A Delsarte–Yudin test of a cyclic code of length 51 and dimension 10 over GF(2) as a ground state of 1/(r² + 2) on S⁵⁰

N = 1024 classical particles lie on the unit sphere in ℝ⁵¹, and r is the chord between two. The energy E sums 1/(r² + 2) over all 523776 pairs, and E₀ is its minimum. The candidate is the sequences of length 51 over GF(2) that obey the linear recurrence with characteristic polynomial z¹⁰ + z⁹ + z⁸ + z⁶ + 1, with each symbol replaced by ±1 and the whole vector normalized.

Bounds are rounded outwards (lower ones down, upper ones up). Unlike other decimals, differences from a bound (also as percentages) use its printed value, and shares of the slack are rounded so that they add up.

Words that differ in w places have the inner product 1 − (2/51)w. The code is linear, and listing it gives each word's partners as 51 at w = 18, 204 at w = 22, 204 at w = 24, 306 at w = 26, 204 at w = 30, 51 at w = 32, 3 at w = 34.

With t = x·y = 1 − r²/2, a pair has f(t) = 1/(4 − 2t). The zonal polynomials of S⁵⁰ are P₁ = t, P₂ = (51t² − 1)/50, P₃ = (53t³ − 3t)/50, P₄ = (2915t⁴ − 318t² + 3)/2600, … Decimals are calculated from unrounded values, and then rounded.
t | partners n | f | P₂ | P₃ | P₄
−1/3 | 3 | 3/14 | 7/75 | −13/675 | 37/26325
−13/51 | 51 | 51/230 | 59/1275 | −7501/3316275 | −0.0020599
−3/17 | 204 | 17/74 | 1/85 | 117/24565 | −8511/5428865
−1/51 | 306 | 51/206 | −1/51 | 155/132651 | 7489/6765201
1/17 | 204 | 17/66 | −7/425 | −407/122825 | 0.00074406
7/51 | 204 | 51/190 | −1/1275 | −0.0054944 | −0.00075239
5/17 | 51 | 17/58 | 29/425 | 229/24565 | −0.0010366
So E/N = ½ Σ n f = 128.41266. The candidate's structure factors S_k = 1 + Σ n P_k are S₁ = 0, S₂ = 0, S₃ = 54272/65025, S₄ = 0.86352, so it's a 2-design. Any configuration's S_k are sums of squares, and for h = Σ c_k P_k,
2E/N = 1024c₀ − h(1) + Σ n (f − h) + Σ_(k≥1) c_k S_k.
A bound needs h ≤ f and c₁, c₂, … ≥ 0.

In an ideal 3-design, the 1023 partners would have Σt = −1, Σt² = 973/51, Σt³ = −1. Gauss quadrature puts them at the roots of 24786t² + 1275t − 461, that is at −0.1645, 0.1131, with weights 420.31, 602.69. Let h touch f nearby. The divided differences of f at −1/6, −1/6, 1/7, 1/7 are
order 0: 3/13, 3/13, 7/26, 7/26
order 1: 18/169, 21/169, 49/338
order 2: 126/2197, 147/2197
order 3: 882/28561
Newton's products expand as
t + 1/6 = 1/6 + P₁
(t + 1/6)² = 29/612 + (1/3) P₁ + (50/51) P₂
(t + 1/6)²(t − 1/7) = −1/4284 + (491/13356) P₁ + (200/1071) P₂ + (50/53) P₃
So h = 121982/485537 + 0.12676113 P₁ + (30100/485537) P₂ + (44100/1513733) P₃. The slack f − h = (882/28561)(t + 1/6)²(t − 1/7)²/(2 − t) is nonnegative on [−1, 1). Hence E₀/N ≥ (1024c₀ − h(1))/2 = (1024 × 121982/485537 − 26797/57122)/2, and
128.3957 ≤ E₀/N ≤ 128.4127.

These bounds differ by 0.0170, which is 17% of the 0.0983 saved over random positions. Of the slack, 0.7% comes from t = −1/3, 2.5% from t = −13/51, 0.1% from t = −3/17, 7.9% from t = −1/51, 3.5% from t = 1/17, under 0.1% from t = 7/51, 13.3% from t = 5/17 and 72.0% from S₃.

Lower degrees give 127.81 (degree 1, contacts at −0.001) and 128.21 (degree 2, contacts at −1, 0.018).